Two-sided bounds on the ionization energies of OAl₂

OAl₂ is linear, in the order Al–O–Al along z. It has Al–O = 1.73 Å. Ĥ is the Coulomb Hamiltonian of 8 electrons (26 more are frozen) in 10 orbitals: 2πu⁴ 6σg² 5σu² of Hartree–Fock (RHF) in cc-pVDZ, and the 6 virtual combinations closest to the STO-3G space. Its rounded integrals define a finite-basis problem, not the continuum one. Energies are in eV, with totals counted from E(RHF) = −558.799 Eh. The Fock levels are 2πu −13.15 (90% on O), 6σg −9.03 (98% on Al), 5σu −8.05 (91% on Al), 2πg 5.36 (100% on Al), 3πu 6.79 (90% on Al), 7σg 10.97 (86% on Al) and 6σu 15.46 (76% on Al). Percentages are uncertified weights of orbitals on sets of like atoms and, below, of vectors in excitations i → a of the RHF determinant (only the largest are listed).

ψ is the lowest of 1844 ¹Ag states (in D₂h). Bound the vertical ionization energies I₁ ≤ I₂ ≤ …, counted within each symmetry, to ²B₁u, ²Ag and ²B₃u states of OAl₂⁺ in the same orbitals, with trial spaces of up to n + 1 holes and n particles (1h, 2h1p, …) and sharp floors under higher levels. Bounds are rounded outwards. Widths are taken from the printed bounds; other table entries, intermediate steps and diagnostics use unrounded values.

As exceptions, the intervals for I + ε and comparisons between bounds come from the printed numbers. In the tables, the Ritz value θ₁ is an upper bound, and so is rounded up.

A converged Temple bound fixes ψ's energy at −1.3007. Counted from there, Ritz values θ_j are upper bounds on I_j. Let W be the Gram matrix of their residuals, with W₁₁ = σ₁². Let β_m be level m + 1, rounded down after an untimed diagonalization and proved by a Cholesky factorization, so that I_(m+1) ≥ β_m. If θ_m < β_m, the eigenvalues of the m×m matrix θ_j δ_jk − W_jk/√((β_m − θ_j)(β_m − θ_k)) are lower bounds on I₁ to I_m (Lehmann; Temple for m = 1).

²B₁u has 1758 states, beginning with 93% 5σu hole, 46% 2πu 6σg → 2πg, 49% 2πu 6σg → 2πg and 54% 2πu 5σu → 3πu, and β₁ = 16.27, β₂ = 17.20 and β₃ = 19.66. The bare 5σu hole has θ = 8.046 + 1.301, and 16% of its variance is from 2h1p terms; its largest part is 29% 2πu² 5σu → 3πu². At 4h3p, θ₁ = 8.172, θ₂ = 16.329, W₁₁ = 0.6791, W₂₂ = 2.145 and |W₁₂| = 0. Temple gives I₁ ≥ 8.172 − 0.6791/(16.27 − 8.172) ≈ 8.08. For m = 2 the diagonal is 8.172 − 0.6791/9.028 = 8.10 and 16.329 − 2.145/0.871 = 13.87, so I₁ ≥ 8.09 and I₂ ≥ 13.86.
space | size | ms | θ₁ | σ₁ | I₁ ≥ (m = 1) | I₁ ≥ (m = 2) | I₁ ≥ (m = 3) | I₂ without β₁
1h | 1 | 3 | 9.35 | 5.04 | 5.67 | – | – | –
2h1p | 15 | 11 | 9.07 | 4.67 | 6.04 | – | −186 | [−21.44, 18.44]
3h2p | 115 | 11 | 8.22 | 1.64 | 7.88 | −13.97 | 7.93 | [11.99, 16.85]
4h3p | 465 | 21 | 8.172 | 0.824 | 8.088 | 8.096 | 8.109 | [15.68, 16.33]
5h4p | 1055 | 140 | 8.1588 | 0.199 | 8.1538 | 8.1543 | 8.1552 | [16.256, 16.279]
6h5p | 1543 | 510 | 8.1583 | 0.0339 | 8.1581 | 8.1581 | 8.1581 | [16.2760, 16.2774]
At 5h4p, m = 3 is 1.4 times as tight as Temple. At 3h2p, m = 2 is 65 times looser than Temple.

²Ag has 1758 states, beginning with 92% 6σg hole, 55% 2πu 5σu → 2πg, 59% 2πu 5σu → 2πg and 59% 5σu² → 7σg, and β₁ = 16.22, β₂ = 17.11 and β₃ = 18.87. The bare 6σg hole has θ = 9.030 + 1.301, and 13% of its variance is from 2h1p terms; its largest part is 30% 2πu² 6σg → 3πu². At 2h1p, Temple gives I₁ ≥ 10.056 − 4.786²/(16.22 − 10.056) ≈ 6.3.
space | size | ms | θ₁ | σ₁ | I₁ ≥ (m = 1) | I₁ ≥ (m = 2) | I₁ ≥ (m = 3)
1h | 1 | 3 | 10.34 | 4.98 | 6.12 | – | –
2h1p | 15 | 8 | 10.06 | 4.79 | 6.34 | – | –
3h2p | 115 | 10 | 9.20 | 1.68 | 8.79 | −19.37 | 7.41
4h3p | 465 | 23 | 9.145 | 0.874 | 9.036 | 9.048 | 9.057
5h4p | 1055 | 140 | 9.1294 | 0.212 | 9.1230 | 9.1237 | 9.1247
6h5p | 1543 | 510 | 9.1289 | 0.0377 | 9.1286 | 9.1286 | 9.1287
At 5h4p, m = 3 is 1.4 times as tight as Temple. At 3h2p, m = 2 is 70 times looser than Temple.

²B₃u has 1740 states, beginning with 83% 2πu hole, 44% 5σu² → 3πu, 61% 6σg 5σu → 2πg and 53% 6σg 5σu → 2πg, and β₁ = 14.00, β₂ = 16.01 and β₃ = 17.35. The bare 2πu hole has θ = 13.152 + 1.301, and 63% of its variance is from 2h1p terms; its largest part is 40% 2πu² → 3πu. At 3h2p, Temple gives I₁ ≥ 11.393 − 2.512²/(14.00 − 11.393) ≈ 8.97.
space | size | ms | θ₁ | σ₁ | I₁ ≥ (m = 1) | I₁ ≥ (m = 2) | I₁ ≥ (m = 3)
1h | 1 | 4 | 14.46 | 8.39 | – | – | –
2h1p | 13 | 10 | 12.33 | 4.59 | −0.29 | 4.44 | −19.79
3h2p | 112 | 11 | 11.40 | 2.51 | 8.97 | 8.06 | −7.87
4h3p | 459 | 27 | 11.26 | 1.11 | 10.80 | 10.99 | 11.04
5h4p | 1047 | 170 | 11.222 | 0.322 | 11.183 | 11.199 | 11.204
6h5p | 1531 | 610 | 11.2195 | 0.0503 | 11.2184 | 11.2188 | 11.2189
At 5h4p, m = 3 is 2.2 times as tight as Temple. At 3h2p, m = 3 is 7.9 times looser than Temple.

The best bounds, including those from β, compare with Koopmans' theorem (ε is the Fock level, as rounded) as follows, for the distinct tabulated levels enclosed to within 2 eV:
state | largest part | I | width/I | Koopmans' −ε | I + ε
1 ²B₁u | 93% 5σu hole | [8.1581, 8.1583] | 0.0025% | 8.05 | [0.1081, 0.1083]
1 ²Ag | 92% 6σg hole | [9.1287, 9.1289] | 0.0022% | 9.03 | [0.0987, 0.0989]
1 ²B₃u | 83% 2πu hole | [11.2189, 11.2195] | 0.0053% | 13.15 | [−1.9311, −1.9305]
2 ²B₁u | 46% 2πu 6σg → 2πg | [16.2760, 16.2774] | 0.0086% | – | –